The C9–C10 π bond order in s-indacene from energy bounds alone

s-Indacene, C₁₂H₈, has the SMILES C1=CC2=CC3=CC=CC3=CC2=C1, whose order numbers its heavy atoms. It is held planar, with these (y, z) in Å and their images under (y, z) → (−y, −z): C1 (0, 3.38), C2 (1.14, 2.57), C3 (0.73, 1.20), C4 (1.44, 0), C5 (0.72, −1.20), C6 (1.14, −2.56). Hydrogens lie on the outer bisectors, with C–H = 1.09 Å. Ĥ is the Coulomb Hamiltonian of 8 of its 12 valence π electrons (72 electrons in all are frozen) in 8 orbitals: π₃² π₄² π₅² π₆² of Hartree–Fock (RHF) in 6-31G, and the lowest 4 of the 6 virtual π combinations closest to the STO-3G space. Its rounded integrals define a finite-basis problem, not the continuum one. Energies are in mEh, with totals counted from E(RHF) = −458.821 Eh. The Fock levels are π₃ −380 (21% each on C10 and C4), π₄ −363 (22% each on C1 and C7), π₅ −258 (18% each on C1 and C7), π₆ −251 (17% each on C12 and C6), π₇ 46 (18% each on C12 and C6), π₈ 204 (26% each on C10 and C4), π₉ 322 (17% each on C11 and C5) and π₁₀ 359 (20% each on C1 and C7). Percentages are uncertified weights of orbitals on atoms and, below, of vectors in excitations i → a of the RHF determinant (only the largest are listed).

ψ is the lowest of 900 ¹Ag states (in C₂h), and A is the C9–C10 π bond order, ½(u†v + v†u) summed over spin, for their atomic p_x orbitals u and v, averaged over its C₂h images. Operators are projected on these states. Atomic orbitals are the valence STO-3G functions, projected on all valence π orbitals, inactive ones included, and Löwdin-orthogonalized. Enclose ⟨A⟩ in ψ from the concavity of the lowest energy of Ĥ + λA, using a sharp floor under the second level and these trial states, found anew at each λ in fixed orbitals: configuration interaction truncated by excitation rank. Bounds are rounded outwards. Widths are taken from the printed bounds; other table entries, intermediate steps and diagnostics use unrounded values.

As exceptions, the worked example's bounds on ⟨A⟩, its δ, each λ* and ratios quoted in the text come from the printed numbers. The Ritz bound U is rounded up, and Temple's L down.

Shell by shell, RHF gives 0.2265 (frozen electrons) + 2×0.1417 (π₃) + 2×0.0485 (π₄) + 2×0.0060 (π₅) + 2×0.0037 (π₆) ≈ 0.626. A's spectrum lies between A₋ = −0.34 and A₊ = 0.96. With ψ as a trial state, the lowest ¹Ag level of Ĥ + λ(A − 0.63) obeys E₀(λ) ≤ E₀(0) + λ(⟨A⟩ − 0.63). So ⟨A⟩ is enclosed by a Ritz bound U ≥ E₀(0) and Temple's L = E − σ²/(β − E) ≤ E₀(±λ), where E and σ are a trial state's mean energy and spread. β is the second level (at λ = 0, 85% π₅ → π₇) rounded down, and is proved by an untimed Cholesky factorization after lifting the lowest state. λ is in mEh.

CISDTQ (611 functions) has U = −60.67. At λ = 100, L = −64.111 − 13.234²/(24 + 64.111) ≈ −66.10, so ⟨A⟩ ≥ 0.63 + (−66.10 + 60.67)/100 ≈ 0.575. At λ = −100, L = −61.978 − 12.245²/(32 + 61.978) ≈ −63.58, so ⟨A⟩ ≤ 0.63 + (−60.67 + 63.58)/100 ≈ 0.660.
λ | E | σ | β | L | ⟨A⟩
−500 | −98.27 | 16.0 | 29 | −100.27 | ≤ 0.710
−200 | −67.07 | 12.8 | 34 | −68.70 | ≤ 0.671
−100 | −61.98 | 12.2 | 32 | −63.58 | ≤ 0.660
−50 | −60.80 | 12.1 | 31 | −62.41 | ≤ 0.665
−20 | −60.59 | 12.2 | 30 | −62.23 | ≤ 0.708
0 | −60.67 | 12.2 | 29 | −62.35 | –
20 | −60.95 | 12.4 | 28 | −62.67 | ≥ 0.530
50 | −61.74 | 12.6 | 27 | −63.53 | ≥ 0.572
100 | −64.11 | 13.2 | 24 | −66.10 | ≥ 0.575
200 | −73.27 | 15.4 | 18 | −75.86 | ≥ 0.554
500 | −138.72 | 26.2 | −7 | −143.92 | ≥ 0.463

Summed over excited states, the uncertified curvature −E₀″(0) is χ = 2×0.117²/90 (85% π₅ → π₇) + 2×0.0455²/201 (43% π₃ → π₇) + 2×0.0718²/242 (74% π₆ → π₈) + 2×0.0786²/326 (39% π₃ π₅ → π₇²) + … ≈ 0.000475. If the uncertainty δ = U − L(0) = 1.68 and χ stayed constant, ±λ would give a width of 2δ/λ + χλ, which is least, 0.080, at λ* = √(3.36/0.000475) ≈ 84. Of the actual 0.085, rounding aside, about 57% comes from curvature, 41% from the errors of L and the rest from the error of U.

For each trial space, trying round λ in a range set by λ*, the excitation gap and A's spread, and with the width in units of 0.00548, the distance from RHF's 0.62644 to the uncertified true 0.62096:
trial | dimension | ms each | δ | λ* | best λ tried | lower | upper | width
RHF | 1 | <0.1 | 1400 | 2400 | 200, −500 | A₋ | A₊ | 240
CISD | 81 | 0.4 | 66 | 530 | 500, −1000 | 0.21 | 0.87 | 120
CISDT | 289 | 3 | 37 | 390 | ±500 | 0.39 | 0.76 | 68
CISDTQ | 611 | 14 | 1.7 | 84 | ±100 | 0.575 | 0.660 | 16
CISDTQ5 | 819 | 38 | 0.68 | 54 | ±50 | 0.594 | 0.646 | 9.5
CISDTQ56 | 891 | 50 | 0.0062 | 5.1 | ±5 | 0.6185 | 0.6234 | 0.89

From CISDTQ to CISDTQ56, δ shrinks 270-fold and the width 17-fold. The RHF value, 0.62644, is first excluded by CISDTQ56, and that proves that correlation in this space lowers ⟨A⟩ by 0.0030 to 0.0080. Of the uncertified shift, −0.0055, changes of occupation (chiefly π₄ −0.034, π₅ −0.041, π₆ −0.134, π₇ +0.148 and π₈ +0.044) supply −0.0122. The other 0.0067 is off-diagonal, A_pq times the density matrix, with its largest terms from π₃–π₇ (2×0.0586×0.0563 ≈ 0.0066) and π₄–π₈ (2×0.0110×0.0558 ≈ 0.0012).